Bound states of a waveguide junction with three leads

· · · ← A · ·
· · · · B · C
· · · D E F G
· H I J K L ·
· M N · O P ·
Q R · · ↓ · ·
· ↓ · · · · ·

The lettered columns are 2, 3, 3, 3, 2, 3 and 3 wide, and the rows, from the top, 1, 3, 3, 1, 3 and 1 high. Each arrow continues its row or column to infinity. With hard walls, bound the eigenvalues λₙ of −∇² below the continuum.

Bounds are rounded outwards (lower ones down, upper ones up). Gaps and binding energies come from the printed numbers.

The leads are 1, 2 and 3 wide, so the continuum's edge is π²/9 = 1.096623. Hersch's method gives each shared border its own number p, and adds p∫ψ² over that border to the energy on one side and −p∫ψ² on the other, which changes nothing in total. Each piece then separates into intervals with these Robin coefficients at their ends (∞ at walls), and λ₁ is at least the lowest piece's level. The table gives each interval's two coefficients and its ground state, with rounded constants and coordinates measured within the piece, and adds up the exact levels, each rounded down.

piece | x ends: ground state | y ends: ground state | level ≥
A | (3.07, ∞): sin(1.36(2−x)) | (−1.43, ∞): sinh(1.19(1−y)) | 1.855 − 1.407 = 0.448
B | (∞, ∞): sin(πx/2) | (−1.42, 1.43): sinh(1.42(3−y) + 2.8) | 2.467 − 2.017 = 0.450
C | (∞, ∞): sin(πx/3) | (−0.83, ∞): sinh(0.818(3−y)) | 1.096 − 0.669 = 0.427
D | (∞, −0.44): sinh(0.337x) | (0.55, ∞): sin(0.737(3−y)) | −0.114 + 0.543 = 0.429
E | (0.44, 0.06): cos(0.452x − 0.77) | (0.08, 1.42): sin(0.472(3−y) + 0.32) | 0.204 + 0.223 = 0.427
F | (−0.06, 0.51): sin(0.285(3−x) + 0.51) | (0.12, ∞): sin(0.590(3−y)) | 0.081 + 0.348 = 0.429
G | (−0.51, ∞): sinh(0.443(3−x)) | (∞, 0.83): sin(0.793y) | −0.197 + 0.628 = 0.431
H | (∞, 1.09): sin(0.830x) | (−1.08, ∞): sinh(0.494(1−y)) | 0.689 − 0.244 = 0.445
I | (−1.09, −1.64): cosh(1.64x − 0.80) | (0.35, ∞): sin(1.77(1−y)) | −2.693 + 3.120 = 0.427
J | (1.64, −0.89): sinh(0.887x + 0.61) | (∞, −0.55): sin(1.11y) | −0.788 + 1.234 = 0.446
K | (0.89, −0.13): sin(0.415x + 0.44) | (0.39, −0.08): cos(0.502y − 0.66) | 0.172 + 0.252 = 0.424
L | (0.13, ∞): sin(0.595(3−x)) | (0.22, −0.12): cos(0.267y − 0.69) | 0.354 + 0.071 = 0.425
M | (∞, −0.3): sin(0.181x) | (0.71, 1.08): sin(0.629(3−y) + 0.53) | 0.032 + 0.396 = 0.428
N | (0.3, ∞): sin(0.665(3−x)) | (∞, −0.35): sinh(0.130y) | 0.442 − 0.017 = 0.425
O | (∞, −0.08): sin(0.731x) | (1.43, −0.39): sinh(0.327y + 0.23) | 0.534 − 0.107 = 0.427
P | (0.08, ∞): sin(0.570(3−x)) | (∞, −0.22): sin(0.325y) | 0.324 + 0.105 = 0.429
Q | (∞, −3.07): sinh(3.07x) | (∞, ∞): sin(πy) | −9.425 + 9.869 = 0.444
R | (3.07, ∞): sin(0.947(3−x)) | (0.82, −0.71): sinh(0.675y + 1.2) | 0.897 − 0.456 = 0.441

The lead at R, with p = −0.82, has π²/9 − 0.82² ≥ 0.424, the lead at O, with p = −1.43, has π²/4 − 1.43² ≥ 0.422 and the lead at A, with p = −3.07, has π² − 3.07² ≥ 0.444. So λ₁ ≥ 0.422.

Cutting off a lead 1.5 widths down with a Robin wall of coefficient κ leaves a tail that costs at least its threshold minus κ². So λₙ is at least the smaller of that and the cut region's n-th level, which finite elements bound by Lehmann–Goerisch. The same functions, with tails that decay at the rate κ, give upper bounds. Binding is the edge minus the upper bound.

n | widest lead's κ | lower | upper | binding/edge | gap/binding
1 | 0.7943 | 0.465443 | 0.465448 | 57.6% | 0.00079%
2 | 0.5605 | 0.782379 | 0.782394 | 28.7% | 0.0048%
3 | 0.4284 | 0.912992 | 0.913029 | 16.7% | 0.020%
4 | 0.3114 | 0.999568 | 0.999591 | 8.85% | 0.024%

Neumann cuts at the arrows' tails (Robin ones in narrower leads) leave level 5 at or above 1.272, so exactly four levels lie below the edge. The maps give the trial probabilities in percent (uncertified), with the sign of ψ, or ± where both signs matter.

n = 1, with under 1% in the leads:
 ·  ·  ·  · <1  ·  ·
 ·  ·  ·  · <1  · <1
 ·  ·  ·  6 23 25  1
 · <1 <1  1 10 13  ·
 · <1 <1  ·  8 13  ·
<1 <1  ·  ·  ·  ·  ·

n = 2, with 2% in the leads:
  ·   ·   ·   ·  <1   ·   ·
  ·   ·   ·   ·  <1   ·  <1
  ·   ·   ·  <1  <1  <1  <1
  ·  +4  +3  <1  <1  <1   ·
  · +54 +32   ·  <1  <1   ·
 <1  +5   ·   ·   ·   ·   ·

n = 3, with under 1% in the leads:
  ·   ·   ·   ·  <1   ·   ·
  ·   ·   ·   ·  +1   ·  <1
  ·   ·   · +31 +25  ±4  −2
  ·  <1  <1  +3  ±2  −6   ·
  ·  <1  <1   ·  −6 −20   ·
 <1  <1   ·   ·   ·   ·   ·

n = 4, with under 1% in the leads:
  ·   ·   ·   ·  <1   ·   ·
  ·   ·   ·   ·  <1   ·  +9
  ·   ·   ·  −1  ±1 +28 +37
  ·  <1  <1  <1  −2  ±1   ·
  ·  <1  <1   ·  −9 −12   ·
 <1  <1   ·   ·   ·   ·   ·